Au⁶⁶⁺ with a weaker or stronger exclusion principle

Au⁶⁶⁺ (aluminium-like gold) has 13 electrons and a fixed nucleus, with H = Σᵢ(−½∇ᵢ² − 79/rᵢ) + W (continuum, nonrelativistic, atomic units), where W sums 1/rᵢⱼ over 78 pairs. Suppose that the electrons were fermions with g spin states: g = 2 is the real case, and g = 13 has the same lowest energy as bosons. Bound the lowest energy E(g) for g = 1, 2, 3, 6, 12 and 13.

Bounds on energies and on their ratios are rounded outwards (lower ones down, upper ones up). Gaps and percentages come from the printed numbers.

Without W, shell n holds gn² particles at −3120.5/n²:

g | shell populations | Σ 1/(2n²) | E(g) ≥
1 | 1, 4, 8 | 13/9 | −9015
2 | 2, 8, 3 | 13/6 | −13523
3 | 3, 10 | 11/4 | −17163
6 | 6, 7 | 31/8 | −24184
12 | 12, 1 | 49/8 | −38227
13 | 13 | 13/2 | −40567

Smearing the 13 electrons to Gaussians of width s lowers their repulsion, and their difference from a screening charge (charges q shaped like exp(−r²/a²)) has a positive Coulomb energy. Dropping that square gives Onsager's inequality W ≥ Σᵢu(rᵢ) − D, with u(r) = maxₛ[Σq erf(r/√(a² + s²))/r − 1/(√(2π)s)] and D = ΣΣqq′/√(π(a² + a′²)). That leaves independent electrons, whose lowest levels we add up. This holds for every g, with g(2l + 1) places in each level of −½∇² − 79/r + u.

For g = 1, (q, a) = (1.3, 0.027), (4.1, 0.067), (7.7, 0.16) gives D ≤ 631.14 and, per electron, the lower bounds 1s −2983.58, 2s −678.13, 2p³ −670.84, 3s −280.56, 3p³ −276.92, 3d⁴ −270.10, so E(1) ≥ −7865.95 − 631.14 ≥ −8498. Hartree–Fock for 1s 2s 2p³ 3s 3p³ 3d⁴ gives E(1) ≤ −8437.

For g = 2, (q, a) = (1.8, 0.019), (6.6, 0.057), (4.5, 0.15) gives D ≤ 919.18 (the unrounded sum of self-energies near 68.0, 305, 53.9 and cross terms near 223, 60.4, 209) and, per electron, the lower bounds 1s² −2922.93, 2s² −655.91, 2p⁶ −643.19, 3s² −274.87, 3p −270.03, so E(2) ≥ −11836.59 − 919.18 ≥ −12756. Hartree–Fock for [Ne] 3s² 3p gives E(2) ≤ −12629.

For g = 3, (q, a) = (2.2, 0.016), (4.9, 0.046), (5.9, 0.084) gives D ≤ 1255.90 and, per electron, the lower bounds 1s³ −2870.73, 2s³ −636.83, 2p⁷ −620.30, so E(3) ≥ −14864.78 − 1255.90 ≥ −16121. Hartree–Fock for 1s³ 2s³ 2p⁷ gives E(3) ≤ −15933.

For g = 6, (q, a) = (2.8, 0.012), (3.3, 0.025), (6.8, 0.077) gives D ≤ 1638.44 and, per electron, the lower bounds 1s⁶ −2803.24, 2s⁶ −628.81, 2p −610.25, so E(6) ≥ −21202.55 − 1638.44 ≥ −22841. Hartree–Fock for 1s⁶ 2s⁶ 2p gives E(6) ≤ −22533.

For g = 12, (q, a) = (3.2, 0.0096), (7.5, 0.02), (2.2, 0.053) gives D ≤ 3280.86 and, per electron, the lower bounds 1s¹² −2633.52, 2s −601.37, so E(12) ≥ −32203.61 − 3280.86 ≥ −35485. Hartree–Fock for 1s¹² 2s gives E(12) ≤ −34861.

For g = 13, (q, a) = (1.9, 0.0083), (7, 0.016), (4.1, 0.031) gives D ≤ 3646.43 (the unrounded sum of self-energies near 174, 1222, 216 and cross terms near 833, 274, 928) and, per electron, the lower bounds 1s¹³ −2604.47, so E(13) ≥ −33858.11 − 3646.43 ≥ −37505. Hartree–Fock for 1s¹³ gives E(13) ≤ −36819. By hand, 13 copies of exp(−ζr) with ζ = 79 − 5 × 12/16 = 75.25 give −13ζ²/2 ≤ −36806.

Each gap, split by evaluating the steps in the determinant, against its exchange and self-interaction energy X (uncertified):

g | gap | gap/upper bound's size | smearing loss | dropped square | the rest | X | gap/X
1 | 61 | 0.72% | 23 | 37 | 1 | 119 | 0.51
2 | 127 | 1.0% | 59 | 67 | 1 | 146 | 0.87
3 | 188 | 1.2% | 90 | 97 | 1 | 172 | 1.1
6 | 308 | 1.4% | 147 | 159 | 2 | 197 | 1.6
12 | 624 | 1.8% | 284 | 336 | 4 | 288 | 2.2
13 | 686 | 1.9% | 311 | 371 | 4 | 304 | 2.3

Thomas–Fermi theory would make E proportional to g^(2/3), which ratios of the bounds can test.

g | (g/2)^(2/3) | E(g)/E(2), certified | that scaling is
1 | 0.630 | 0.661 to 0.673 | too small
3 | 1.310 | 1.249 to 1.277 | too large
6 | 2.080 | 1.766 to 1.809 | too large
12 | 3.302 | 2.732 to 2.810 | too large
13 | 3.483 | 2.886 to 2.970 | too large

So the exclusion principle costs Au⁶⁶⁺ between 24063 and 24876 hartree.